Valence bonds for a Heisenberg magnet on a graph of five sites and five bonds

Site i has spin sᵢ and spin vector Sᵢ (ħ = 1). Enclose the lowest level E₀ of total spin 1/2, for
  (a) H = 2S₁·S₂ + S₂·S₃ + 3S₂·S₄ + 3S₂·S₅ + 3S₄·S₅, with all spins 1/2
  (b) H = 5S₁·S₂ + 5S₂·S₃ + 5S₂·S₄ + 5S₂·S₅ + S₄·S₅, with all spins 1/2
  (c) H = 3S₁·S₂ + 3S₂·S₃ + 3S₂·S₄ + 3S₂·S₅ + 5S₄·S₅, with all spins 1/2
  (d) H = S₁·S₂ + S₂·S₃ + 2S₂·S₄ + 2S₂·S₅ + S₄·S₅, with all spins 1/2

(a) Let (i j) be the singlet ↑ᵢ↓ⱼ − ↓ᵢ↑ⱼ, and let the unpaired spin point up. A basis is a = (1 2)(3 4), b = (2 3)(4 5), c = (1 2)(4 5), d = (1 4)(2 3), e = (2 5)(3 4). The operator Tᵢⱼ = ½ − 2Sᵢ·Sⱼ is 1 minus the swap, and crossed bonds reduce by (1 3)(2 4) = (1 2)(3 4) + (1 4)(2 3) and (1 3)↑₂ = (1 2)↑₃ + (2 3)↑₁. It turns a, b, c, d, e into
  T₁₂: 2a, −c, 2c, −a, −a
  T₂₃: −d, 2b, −b, 2d, −b
  T₂₄: a + d, b + e, −a − b − d − e, a + d, b + e
  T₂₅: −e, −e, a + b + c + d + e, a + b + c + d + e, 2e
  T₄₅: −c, 2b, 2c, −b, −b
Here H = 3 + K/2 with K = −2T₁₂ − T₂₃ − 3T₂₄ − 3T₂₅ − 3T₄₅, and
  Ka = −7a + 3c − 2d + 3e
  Kb = −11b + 2c
  Kc = b − 13c
  Kd = −4a − 3c − 8d − 3e
  Ke = 2a + b − 9e

The characteristic polynomial is x⁵ + 48x⁴ + 894x³ + 8004x² + 33885x + 52452 = (x² + 24x + 141)(x³ + 24x² + 177x + 372). At x = −11 − u, x³ + 24x² + 177x + 372 is −(u³ + 9u² + 12u + 2), which has no zero for u ≥ 0. The lowest root is −12 − √3 ≈ −13.7321. Hence E₀ = −3 − √3/2 ≈ −3.8660. The best single pairing, (1 2)(4 5), has −15/4, so resonance supplies about 3.0% of E₀.

(b) Here H = 21/4 + K/2 with K = −5T₁₂ − 5T₂₃ − 5T₂₄ − 5T₂₅ − T₄₅, and
  Ka = −15a + c + 5e
  Kb = −17b + 5c
  Kc = 5b − 17c
  Kd = −5a − 4b − 5c − 20d − 5e
  Ke = 5a + b − 15e

The characteristic polynomial is x⁵ + 84x⁴ + 2764x³ + 44400x² + 347200x + 1056000 = (x + 10)(x + 12)(x + 20)²(x + 22). The lowest root is −22. Hence E₀ = −23/4 = −5.75. The best single pairing, (1 2)(4 5), has −9/2, so resonance supplies about 22% of E₀. An eigenvector is −b + c.

(c) Here H = 17/4 + K/2 with K = −3T₁₂ − 3T₂₃ − 3T₂₄ − 3T₂₅ − 5T₄₅, and
  Ka = −9a + 5c + 3e
  Kb = −19b + 3c
  Kc = 3b − 19c
  Kd = −3a + 2b − 3c − 12d − 3e
  Ke = 3a + 5b − 9e

The characteristic polynomial is x⁵ + 68x⁴ + 1780x³ + 22368x² + 134208x + 304128 = (x + 6)(x + 12)²(x + 16)(x + 22). The lowest root is −22. Hence E₀ = −27/4 = −6.75. The best single pairing, (1 2)(4 5), has −6, so resonance supplies about 11% of E₀. An eigenvector is −b + c.

(d) Here H = 7/4 + K/2 with K = −T₁₂ − T₂₃ − 2T₂₄ − 2T₂₅ − T₄₅, and
  Ka = −4a + c − d + 2e
  Kb = −6b + c
  Kc = b − 6c
  Kd = −3a − b − 2c − 6d − 2e
  Ke = a − 6e

The characteristic polynomial is x⁵ + 28x⁴ + 306x³ + 1620x² + 4109x + 3920 = (x + 5)(x + 7)²(x² + 9x + 16). The factor x² + 9x + 16 first vanishes at −9/2 − √17/2 ≈ −6.56. The lowest root is −7. Hence E₀ = −7/4 = −1.75. The best single pairing, (1 2)(4 5), has −3/2, so resonance supplies about 14% of E₀. An eigenvector is −b + c.